A donor in a parabolic dot

The confinement has ω_x = 0.25, ω_y = 0.25 and ω_z = 1. In effective atomic units and without spin, H = ½p² + 0.03125x² + 0.03125y² + ½z² − 1/r. Enclose E, the lowest level with L_z = m = 0 and even parity under z → −z, in the 3D continuum.

Bounds, including intermediate ones, are rounded outwards (lower ones down, upper ones up), and each ε up to which W ≥ 0 is proved is rounded down. Gaps and percentages come from the printed numbers.

Expanded, H = H₀ − 1/r with H₀ = ½p² + 0.03125ρ² + ½z², where ρ² = x² + y². Its transverse frequency is 0.25. Its spectrum in the sector starts at E₀ = 0.25 + 0.5·1 = 0.75.

Dropping the harmonic terms leaves the Coulomb level n = 1, so E ≥ −1/2. Giving 0.39p² to the attraction puts its level n = 1 at −0.5/0.78. Then H₀ − 0.39p² starts at 0.75·√0.22 ≥ 0.3517. Together, E ≥ −0.2894. From above, the trial function e^(−λr) with nℓ = 1s has ⟨H⟩ = 0.5λ² − λ + 0.5625/λ², and λ = 1.4 gives E ≤ −0.1330.

To prove E ≥ ε, show that H − ε has no negative eigenvalue. For a share t of the kinetic energy, write H − ε = [t(p² + λ²)/2 − 1/r] + W. The bracket is diagonal in the Sturmians, which are Coulomb functions with the common exponent λ and ⟨1/r⟩ = 1. Its entries are tλn − 1, with n = radial nodes + ℓ + 1, so only the first few are negative. If W ≥ 0, then W ≥ WP(PWP)⁻¹PW for any projector P (Aronszajn), and with P on a few Sturmians that leaves a finite matrix. For one function φ, with w = ⟨s, Wφ⟩ on each Sturmian s, the determinant changes sign, so that one negative eigenvalue is lifted, if ⟨φ, Wφ⟩ + Σw²/(tλn − 1) < 0. Sturmians left out of a table have w = 0.

Take t = 0.472, λ = 1.8 and ε = −0.224. Then H₀ − 0.236p² starts at 0.75·√0.528 ≥ 0.54497. That is at least ε + tλ²/2 = 0.54064, so W ≥ 0. For the single Sturmian φ with nℓ = 1s,
  Wφ = [0.9504/r − 1.396 + 0.03125ρ² + ½z²]φ.
The table has each operator's element between s and φ at λ = 1. By scaling, w is their sum with the weights −1.396/1.8 ≈ −0.77556, 0.03125/1.8³ ≈ 0.0053584 and 0.5/1.8³ ≈ 0.085734, plus 0.9504 for s = φ.
s (nℓ) | overlap | ρ² | z² | w | tλn − 1 | w²/(tλn − 1)
1s | 1 | 2 | 1 | 0.2713 | −0.1504 | −0.4894
2s | −√2/2 | −3√2 | −3√2/2 | 0.3438 | 0.6992 | 0.1690
3s | 0 | 2√3 | √3 | 0.1671 | 1.5488 | 0.01803
3d | 0 | −√6 | √6 | 0.1969 | 1.5488 | 0.02503
4s | 0 | −1 | −1/2 | −0.04823 | 2.3984 | 9.7e-4
4d | 0 | 1 | −1 | −0.08038 | 2.3984 | 0.0027
The last column and ⟨φ, Wφ⟩ = 0.2713 add up to −0.0024 < 0. That lifts the bracket's only negative entry, so E ≥ −0.224.

A mixture φ = Σ c·s does better, at t = 0.39, λ = 2 and ε = −0.213. Then H₀ − 0.195p² starts at 0.75·√0.61 ≥ 0.58576. That covers ε + tλ²/2 = 0.567. With ⟨X⟩ for ⟨s, Xφ⟩ at λ = 2,
  w = ⟨s, Wφ⟩ = 1.22·n·c − 1.787⟨1⟩ + 0.03125⟨ρ²⟩ + 0.5⟨z²⟩.
s (nℓ) | c | ⟨1⟩ | ⟨ρ²⟩ | ⟨z²⟩ | w | tλn − 1 | w²/(tλn − 1)
1s | 15 | 8.914 | 6.178 | 2.629 | 3.878 | −0.22 | −68.36
2s | −4 | −9.303 | −16.04 | −6.395 | 3.166 | 0.56 | 17.90
3s | 0 | 2.4495 | 18.061 | 6.3788 | −0.6235 | 1.34 | 0.29
3d | −1 | −1.500 | −11.42 | 6.173 | 1.750 | 1.34 | 2.285
4s | 0 | 0 | −9.770 | −2.589 | −1.600 | 2.12 | 1.208
4d | 0 | 0.6124 | 9.180 | −2.750 | −2.182 | 2.12 | 2.246
5s | 0 | 0 | 2.266 | 0.1059 | 0.1238 | 2.9 | 0.0053
5d | 0 | 0 | −2.960 | −0.4774 | −0.3312 | 2.9 | 0.038
5g | 0 | 0 | 2.196 | −2.196 | −1.029 | 2.9 | 0.37
6s | 0 | 0 | −0.1250 | 0.1250 | 0.05859 | 3.68 | 9.3e-4
6d | 0 | 0 | 0.3341 | 0.3675 | 0.1942 | 3.68 | 0.010
6g | 0 | 0 | −0.6944 | 0.6944 | 0.3255 | 3.68 | 0.029
Here Σ cw = 43.76 and the last column sums to −43.98. Their total is negative, so E ≥ −0.213.

Now P takes all Sturmians with n ≤ N. The upper bound is Rayleigh–Ritz's in the same shells, with its own λ, and both are checked in interval arithmetic.
N | functions | λ | t | lower | upper | gap/binding | seconds, given λ
1 | 1 | 1.7 | 0.512 | −0.219 | −0.133 | 0.090 | 0.009
2 | 2 | 2.3 | 0.315 | −0.216 | −0.162 | 0.057 | 0.01
3 | 4 | 1.8 | 0.465 | −0.2061 | −0.1987 | 0.0078 | 0.01
5 | 9 | 2 | 0.394 | −0.20449 | −0.20383 | 6.9e-4 | 0.01
7 | 16 | 2.5 | 0.2703 | −0.204324 | −0.204230 | 9.9e-5 | 0.02
10 | 30 | 3 | 0.1949 | −0.2042760 | −0.2042730 | 3.1e-6 | 0.02
14 | 56 | 3 | 0.1949 | −0.204274285 | −0.204274228 | 6.0e-8 | 0.03
The binding energy obeys 0.954274228 ≤ E₀ − E ≤ 0.954274285, and relative gaps use its lower end. The earlier lower bounds fall short of the best upper one by 31% (free atom), 8.9% (shared kinetic energy), 2.1% (one-function projection) and 0.91% (mixture).

Perturbation theory from −1/2 adds 0.5625 at first order, and −1161/1024 (ℓ = 0) and −375/512 (ℓ = 2) at second order. Its total, −1.80, is below the best lower bound by 167% of the binding energy.

Keeping only the lowest angular momenta, at N = 7 and the same λ, with t searched afresh:
max ℓ | its weight in ψ at N = 14 (uncertified) | lower | upper
0 | 0.9800 | −0.2101 | −0.167
2 | 0.0193 | −0.20450 | −0.2020
4 | 7.0e-4 | −0.204326 | −0.20410

At N = 7 and λ = 2.5, a small t leaves more Sturmians with tλn < 1, and a large t makes W ≥ 0 fail sooner:
t | 1/(tλ) | W ≥ 0 is proved up to ε = | lower
0.03 | 13.3 | 0.6449 | none found
0.07 | 5.71 | 0.5045 | −0.2069
0.1 | 4.00 | 0.3990 | −0.20522
0.2703 | 1.48 | −0.2041 | −0.204324
0.54 | 0.741 | −1.1789 | −1.180

The best Ritz function's moments (uncertified), with the first trial's in brackets, are ⟨1/r⟩ ≈ 1.28 (1.40), ⟨ρ²⟩ ≈ 1.23 (1.02) and ⟨z²⟩ ≈ 0.357 (0.510).

Other levels, bounded the same way:
sector | level | lower | upper | level − E ≥ | ≤
m = 0, odd in z | 1 | 1.14774 | 1.14775 | 1.35201 | 1.35203
m = 1, even in z | 1 | 0.53222 | 0.53223 | 0.73649 | 0.73651
m = 1, odd in z | 1 | 1.59629 | 1.59630 | 1.80056 | 1.80058

The sector's lowest level of H + gρ² is concave in g, and its slope is the mean ⟨ρ²⟩. So the chords between lower bounds at ±g and E ≤ −0.204274228 enclose that mean.
g | lower at g | lower at −g | mean ≥ | ≤
0.009 | −0.193410610 | −0.215557890 | 1.207 | 1.254
0.0009 | −0.203170169 | −0.205382589 | 1.2267 | 1.2316
0.00009 | −0.204163688 | −0.204384931 | 1.2282 | 1.2301